The one-dimensional soft-Coulomb model of H₅²⁺

Three electrons on a continuous line repel by w(r) = 1/√(r² + 2.25), in atomic units. Fixed nuclei of charges 1, 1, 1, 1 and 1 at x = −5.5, −4, 0, 4 and 5.5 attract each with v(x) = −1/√((x + 5.5)² + 2.25) − 1/√((x + 4)² + 2.25) − 1/√(x² + 2.25) − 1/√((x − 4)² + 2.25) − 1/√((x − 5.5)² + 2.25). E is the lowest doublet. Nuclear repulsion is not included.

Bounds, including those on v and orbital energies, are rounded outwards (lower ones down, upper ones up). Gaps come from the printed numbers.

Cutting the line at ±13 with Neumann conditions can only lower E, and v ≥ −0.430 outside. With one, two or three electrons out there, their repulsion dropped and the rest bounded as below, the energy is at least −2.739 − 0.430 = −3.169, −1.449 − 2 × 0.430 = −2.309 or −3 × 0.430 = −1.290. So a lower bound for |x| < 13 holds on the whole line, up to −3.169.

At the nuclei, v(0) = −1/√32.5 − 1/√18.25 − 2/3 − 1/√18.25 − 1/√32.5 = −1.486, v(4) = −1/√92.5 − 1/√66.25 − 1/√18.25 − 2/3 − 1/√4.5 = −1.599 and v(5.5) = −1/√123.25 − 1/√92.5 − 1/√32.5 − 1/√4.5 − 2/3 = −1.508. Inside the cuts, orbitals 1 to 5 have energies of at least −1.449, −1.424, −1.290, −1.100, −0.960. Dropping w gives E ≥ −2 × 1.449 − 1.424 = −4.322.

A preliminary trial state gives E ≤ −3.64. Bazley's inequality w ≥ P[P(w + c)⁻¹P]⁻¹P − c holds for any projection P and shift c > 0. If P keeps the orbital products with energy under the cutoff −3.64 + 3c, all others stay at or above −3.64, and a finite matrix gives the bound. Projected singly, the pairs in the orbitals (1,1,2), even or odd under exchange, would trade means for harmonic means:
pair | number | ⟨w⟩ | 1/⟨1/(w + 0.05)⟩ − 0.05
(1,1) even | 1 | 0.308 | 0.225
(1,2) odd | 1.5 | 0.302 − 0.156 ≈ 0.146 | 0.135
(1,2) even | 0.5 | 0.302 + 0.156 ≈ 0.458 | 0.400
First order is about −4.322 + 0.308 + 1.5 × 0.146 + 0.5 × 0.458 ≈ −3.566. The cutoff −3.49 keeps 42 doublets and gives −3.643. The best trial state's main configurations in the first eight orbitals have these uncertified weights.
orbitals | energy | in that matrix's lowest state | in the best trial state
(1,1,2) | −2 × 1.449 − 1.424 = −4.322 | 0.7704 | 0.7624
(1,2,3) | −1.449 − 1.424 − 1.290 = −4.163 | 0.1025 | 0.1050
(2,3,3) | −1.424 − 2 × 1.290 = −4.004 | 0.0595 | 0.0619
(1,1,4) | −2 × 1.449 − 1.100 = −3.998 | 0.0261 | 0.0256
(1,2,5) | −1.449 − 1.424 − 0.960 = −3.833 | 0.0176 | 0.0183
(1,3,4) | −1.449 − 1.290 − 1.100 = −3.839 | 0.0125 | 0.0131
(3,3,4) | −2 × 1.290 − 1.100 = −3.680 | 0.0038 | 0.0042
all others | – | 0.0076 | 0.0095

Rayleigh–Ritz with walls at ±13 gives upper bounds, and gaps are relative to w's effect, 0.681.
c | cutoff | Neumann states | lower | upper | gap | time
0.05 | −3.49 | 42 | −3.6426 | −3.6408 | 0.26% | 40 ms
0.2 | −3.04 | 107 | −3.64183 | −3.64125 | 0.085% | 40 ms
0.5 | −2.14 | 406 | −3.641503 | −3.641408 | 0.014% | 0.13 s
1 | −0.64 | 1308 | −3.641449 | −3.641435 | 0.0021% | 1.0 s
So −3.641449 ≤ E ≤ −3.641435. Removing electrons in turn (the least spin is lowest, by Lieb–Mattis) leaves H₅³⁺ in [−2.73808, −2.73807], costing 0.903355 to 0.903379, then H₅⁴⁺ in [−1.44808, −1.44807], costing 1.28999 to 1.29001.

Moving the five nuclei gives:
spacings | nuclear repulsion | that plus E
0.5, 3, 3, 0.5 | 2.9876 | [−1.25658, −1.25647]
1, 3.5, 3.5, 1 | 2.5513 | [−1.36433, −1.36425]
1.5, 4, 4, 1.5 | 2.1826814 | [−1.458768, −1.458753]
2, 4.5, 4.5, 2 | 1.8876 | [−1.52001, −1.51996]
3, 5.5, 5.5, 3 | 1.4695 | [−1.55891, −1.55888]
The total falls at each step outwards.